Testing the correlations of five spins 1

Let Cᵢⱼ = ⟨Sᵢ·Sⱼ⟩, with ħ = 1. Does any state have these values?
  (a) C₁₂ = 0, C₁₃ = 0, C₁₄ = −1.1, C₁₅ = −0.1, C₂₃ = 0, C₂₄ = −0.3, C₂₅ = −1.8, C₃₄ = −1.4, C₃₅ = −0.4, C₄₅ = 0
  (b) C₁₂ = −0.5, C₁₃ = 0.3, C₁₄ = −1.6, C₁₅ = −1, C₂₃ = 0.1, C₂₄ = −0.2, C₂₅ = −1.1, C₃₄ = −0.8, C₃₅ = −0.8, C₄₅ = 0.4
  (c) C₁₂ = −0.2, C₁₃ = −0.5, C₁₄ = −0.8, C₁₅ = −0.3, C₂₃ = −1.5, C₂₄ = −0.9, C₂₅ = −0.6, C₃₄ = −0.2, C₃₅ = −0.6, C₄₅ = −0.2

(a) Each lies in a pair's range, [−2, 1]. The total spin S of a group fixes Σ Sᵢ·Sⱼ over its pairs at [S(S+1) − Σ s(s+1)]/2, and two groups with largest spins a ≥ b have a scalar product of at least −b(a + 1). So sums of C have floors, which the tables test on each group of sites.

For three sites, the sum over all pairs is at least (0 − 3·2)/2, at S = 0. The sum from each site in turn to the rest, such as C₁₂ + C₁₃, is at least (−1)·3.
sites | all pairs ≥ −3 | each site with the rest ≥ −3
1 2 3 | 0 | 0, 0, 0
1 2 4 | −1.4 | −1.1, −0.3, −1.4
1 2 5 | −1.9 | −0.1, −1.8, −1.9
1 3 4 | −2.5 | −1.1, −1.4, −2.5
1 3 5 | −0.5 | −0.1, −0.4, −0.5
1 4 5 | −1.2 | −1.2, −1.1, −0.1
2 3 4 | −1.7 | −0.3, −1.4, −1.7
2 3 5 | −2.2 | −1.8, −0.4, −2.2
2 4 5 | −2.1 | −2.1, −0.3, −1.8
3 4 5 | −1.8 | −1.8, −1.4, −0.4

For four sites, the sum over all pairs is at least (0 − 4·2)/2, at S = 0. The sum from each site in turn to the rest, such as C₁₂ + C₁₃ + C₁₄, is at least (−1)·4. The three ways of splitting them into two pairs give sums such as C₁₃ + C₁₄ + C₂₃ + C₂₄, of at least (−2)·3.
sites | all pairs ≥ −4 | each site with the rest ≥ −4 | two against two ≥ −6
1 2 3 4 | −2.8 | −1.1, −0.3, −1.4, −2.8 | −1.4, −2.5, −1.7
1 2 3 5 | −2.3 | −0.1, −1.8, −0.4, −2.3 | −1.9, −0.5, −2.2
1 2 4 5 | −3.3 | −1.2, −2.1, −1.4, −1.9 | −3.3, −0.4, −2.9
1 3 4 5 | −3 | −1.2, −1.8, −2.5, −0.5 | −3, −1.5, −1.5
2 3 4 5 | −3.9 | −2.1, −1.8, −1.7, −2.2 | −3.9, −3.2, −0.7

For five sites, the sum over all pairs is at least (0 − 5·2)/2, at S = 0. The sum from each site in turn to the rest, such as C₁₂ + C₁₃ + C₁₄ + C₁₅, is at least (−1)·5.
sites | all pairs ≥ −5 | each site with the rest ≥ −5
1 2 3 4 5 | −5.1 | −1.2, −2.1, −1.8, −2.8, −2.3

So no state has them: C₁₂ + C₁₃ + C₁₄ + C₁₅ + C₂₃ + C₂₄ + C₂₅ + C₃₄ + C₃₅ + C₄₅ = −1.1 − 0.1 − 0.3 − 1.8 − 1.4 − 0.4 = −5.1 is 2.0% beyond its floor.

(b) Each lies in a pair's range, [−2, 1].

sites | all pairs ≥ −3 | each site with the rest ≥ −3
1 2 3 | −0.1 | −0.2, −0.4, 0.4
1 2 4 | −2.3 | −2.1, −0.7, −1.8
1 2 5 | −2.6 | −1.5, −1.6, −2.1
1 3 4 | −2.1 | −1.3, −0.5, −2.4
1 3 5 | −1.5 | −0.7, −0.5, −1.8
1 4 5 | −2.2 | −2.6, −1.2, −0.6
2 3 4 | −0.9 | −0.1, −0.7, −1
2 3 5 | −1.8 | −1, −0.7, −1.9
2 4 5 | −0.9 | −1.3, 0.2, −0.7
3 4 5 | −1.2 | −1.6, −0.4, −0.4

sites | all pairs ≥ −4 | each site with the rest ≥ −4 | two against two ≥ −6
1 2 3 4 | −2.7 | −1.8, −0.6, −0.4, −2.6 | −1.4, −2.8, −1.2
1 2 3 5 | −3 | −1.2, −1.5, −0.4, −2.9 | −1.7, −2.2, −2.1
1 2 4 5 | −4 | −3.1, −1.8, −1.4, −1.7 | −3.9, −1.3, −2.8
1 3 4 5 | −3.5 | −2.3, −1.3, −2, −1.4 | −4.2, −1.1, −1.7
2 3 4 5 | −2.4 | −1.2, −1.5, −0.6, −1.5 | −2.9, −1.4, −0.5

sites | all pairs ≥ −5 | each site with the rest ≥ −5
1 2 3 4 5 | −5.2 | −2.8, −1.7, −1.2, −2.2, −2.5

So no state has them: C₁₂ + C₁₃ + C₁₄ + C₁₅ + C₂₃ + C₂₄ + C₂₅ + C₃₄ + C₃₅ + C₄₅ = −0.5 + 0.3 − 1.6 − 1 + 0.1 − 0.2 − 1.1 − 0.8 − 0.8 + 0.4 = −5.2 is 4.0% beyond its floor.

(c) Each lies in a pair's range, [−2, 1].

sites | all pairs ≥ −3 | each site with the rest ≥ −3
1 2 3 | −2.2 | −0.7, −1.7, −2
1 2 4 | −1.9 | −1, −1.1, −1.7
1 2 5 | −1.1 | −0.5, −0.8, −0.9
1 3 4 | −1.5 | −1.3, −0.7, −1
1 3 5 | −1.4 | −0.8, −1.1, −0.9
1 4 5 | −1.3 | −1.1, −1, −0.5
2 3 4 | −2.6 | −2.4, −1.7, −1.1
2 3 5 | −2.7 | −2.1, −2.1, −1.2
2 4 5 | −1.7 | −1.5, −1.1, −0.8
3 4 5 | −1 | −0.8, −0.4, −0.8

sites | all pairs ≥ −4 | each site with the rest ≥ −4 | two against two ≥ −6
1 2 3 4 | −4.1 | −1.5, −2.6, −2.2, −1.9 | −3.7, −2.7, −1.8
1 2 3 5 | −3.7 | −1, −2.3, −2.6, −1.5 | −2.9, −2.6, −1.9
1 2 4 5 | −3 | −1.3, −1.7, −1.9, −1.1 | −2.6, −1.6, −1.8
1 3 4 5 | −2.6 | −1.6, −1.3, −1.2, −1.1 | −1.9, −1.2, −2.1
2 3 4 5 | −4 | −3, −2.3, −1.3, −1.4 | −2.3, −2.5, −3.2

So no state has them: C₁₂ + C₁₃ + C₁₄ + C₂₃ + C₂₄ + C₃₄ = −0.2 − 0.5 − 0.8 − 1.5 − 0.9 − 0.2 = −4.1 is 2.5% beyond its floor.